Weighted cluster bounds for the depleted Kondo model on the sawtooth chain at n = 1

Spin-½ electrons move on an infinite one-dimensional lattice with sites A and B in each cell. Each site i of kind B also has a localized spin ½, labelled i′. Each cell's bonds, with the far end's cell offset in brackets, are of two types:
  α (base): A–A(1)
  β (teeth): A–B, B–A(1)
Coordination numbers are 4 for A, and 2 for B.

  H = −Σ_bonds t T_ij + Σ_sites J_K S_i·S_i′,

with T_ij = Σ_σ (c†_iσ c_jσ + h.c.), n_i = n_i↑ + n_i↓ and S_i the spin at i. Here t = 1; J_K = 0 on A; J_K = 6 on B. There is n = 1 electron per site, and e is the ground-state energy per site. How well do clusters of 2 to 6 sites, and stars, bound e from below?

Bounds are rounded outwards (lower ones down, upper ones up), and levels are rounded down unless marked “about”. Gaps come from the printed numbers.

Single bonds. Sharing each site's terms equally among its bonds writes H as a sum of two-site operators h.
  α, 1 per cell (1 = A, 2 = A): h = −T_12. With N = 0 to 4 electrons the lowest levels are 0, −1, −2, −1 and 0.
  β, 2 per cell (1 = A, 2 = B): h = −T_12 + 3 S_2·S_2′. The levels are 0, −1.125 − 0.125√145 ≥ −2.6302, −2.7711, −1.125 − 0.125√145 ≥ −2.6302 and 0.
The minima add, so e ≥ [−2 + 2 × (−2.7711)]/2 = −3.7711.

Stars. Give each site its own terms and half of each of its bonds. Its neighbours then enter through a single orbital 2, with hopping ½√(Σt²).
  A: Σt² = 4 × 1², so h = −T_12, with lowest levels 0, −1, −2, −1 and 0 for N = 0 to 4.
  B: Σt² = 2 × 1², so h = −√0.5 T_12 + 6 S_1·S_1′, with lowest levels 0, −2.25 − 0.25√89 ≥ −4.6085, −4.6145, −2.25 − 0.25√89 ≥ −4.6085 and 0 for N = 0 to 4.
So e ≥ [−2.0000 − 4.6145]/2 ≥ −3.3073.

Upper bounds come from trial states. Uncorrelated sites, filled at random so as to minimize just the on-site terms, have energy −2.25. A Fermi sea among frozen local spins (hardly any net spin) gives e ≤ −1.8262. Matrix-product states of bond dimension 16, 40 and 100 give e ≤ −3.0390, −3.0556 and −3.0580. A gap is the distance from a lower bound to −3.0580, relative to the energy −2.25 + 3.0580 = 0.8080 gained over the uncorrelated sites.

Anderson's clusters. Averaging a ground state over the lattice's symmetries keeps its energy and gives equivalent terms equal means. So if a cluster operator h has the same total coefficient, for each type of term, as one cell of H − μ Σ n_i, then 2e − 2μ = ⟨h⟩, which is at least the lowest level λ of h over all sectors of particle number and Sᶻ. Each bound has its own best μ, and a cluster's means refer to a mixture of the lowest states of h with the right density. The table gives the lower bound on e when each total is shared equally, and when the shares are optimized. Sites are named by position, so B1 is site B of cell 1.
row | sites | shape | bonds | largest sector | equal weights | optimized | gap | seconds
(a) | A0 B0 A1 | triangle | 1α 2β | 18 | −3.4028 | −3.4028 | 43% | <0.1
(b) | A0 B0 A1 B1 | triangle, one dangling site | 1α 3β | 104 | −3.4448 | −3.4020 | 43% | 0.1
(c) | A0 B0 A1 B1 A2 | two triangles | 2α 4β | 325 | −3.1375 | −3.1359 | 9.6% | 0.2
(d) | A0 B0 A1 B1 A2 B2 | two triangles, one dangling site | 2α 5β | 2136 | −3.1627 | −3.1358 | 9.6% | 4
With equal weights (b) and (d) each lose to some smaller cluster. Optimized, (c) with 5 sites beats every equal-weight row.

Number the sites as listed, from 1. Row (b) has bonds α 13, β 12 23 34. Its optimized weights, at μ = −1.17, round to
  h = −T_13 − 0.97 T_12 − 0.97 T_23 − 0.06 T_34 + 6 S_2·S_2′ + 0.58 n_1 + 0.59 n_3 + 1.18 n_2 − 0.01 n_4.
With 0, 1, 2, … electrons the lowest levels are about 0.00, −3.87, −4.26, −4.461, −4.464, −4.467, −2.88, −1.29, 4.68. The proved minimum gives e ≥ [−4.4669 − 1.17 × 2]/2 ≥ −3.4035. A separate certificate, not shown, has less rounded coefficients, and its own minimum over all particle numbers gives −3.4020.

Row (c) has bonds α 13 35, β 12 23 34 45. In its certificate, at μ = 0.03, h is the sum over rows of the coefficient times the average of the operators.
operators | equal share | mean at equal shares (uncertified) | optimized coefficient, rounded
T_ij on β bonds, total −2:
  T_12, T_45 | 1/2 | 0.39 | −0.91
  T_23, T_34 | 1/2 | 0.32 | −1.09
n_i on A, total −0.03:
  n_1, n_5 | 2/3 | 0.97 | −0.01
  n_3 | 1/3 | 0.96 | −0.02
The terms that leave no choice add −(T_13 + T_35)/2 + 6(S_2·S_2′ + S_4·S_4′)/2 − 0.03(n_2 + n_4)/2.
The levels are about 0.00, −2.60, −5.04, −5.73, −6.331, −6.332, −6.325, −5.63, −4.94, −2.58, −0.12. The proved minimum gives e ≥ [−6.3317 + 0.03 × 2]/2 ≥ −3.1359. Equal weights let ⟨T_12⟩ exceed ⟨T_23⟩ by 0.07, and the optimum brings both to about 0.35.

The gap 0.0779 of (c) splits among the terms of H by the difference of their uncertified means:
term | coefficient per site | mean in the bound | in the best trial state | part of the gap
T_ij on α bonds | −0.5 | 1.3549 | 1.2064 | 0.0743
T_ij on β bonds | −1 | 0.3532 | 0.3389 | 0.0143
S_i·S_i′ on B | 3 | −0.7017 | −0.7053 | −0.0108
These approximate parts add up to 0.0778.

Result: −3.1358 ≤ e ≤ −3.0580, a gap of 9.6%. The lower bound comes from row (d), by a separate certificate that is not shown.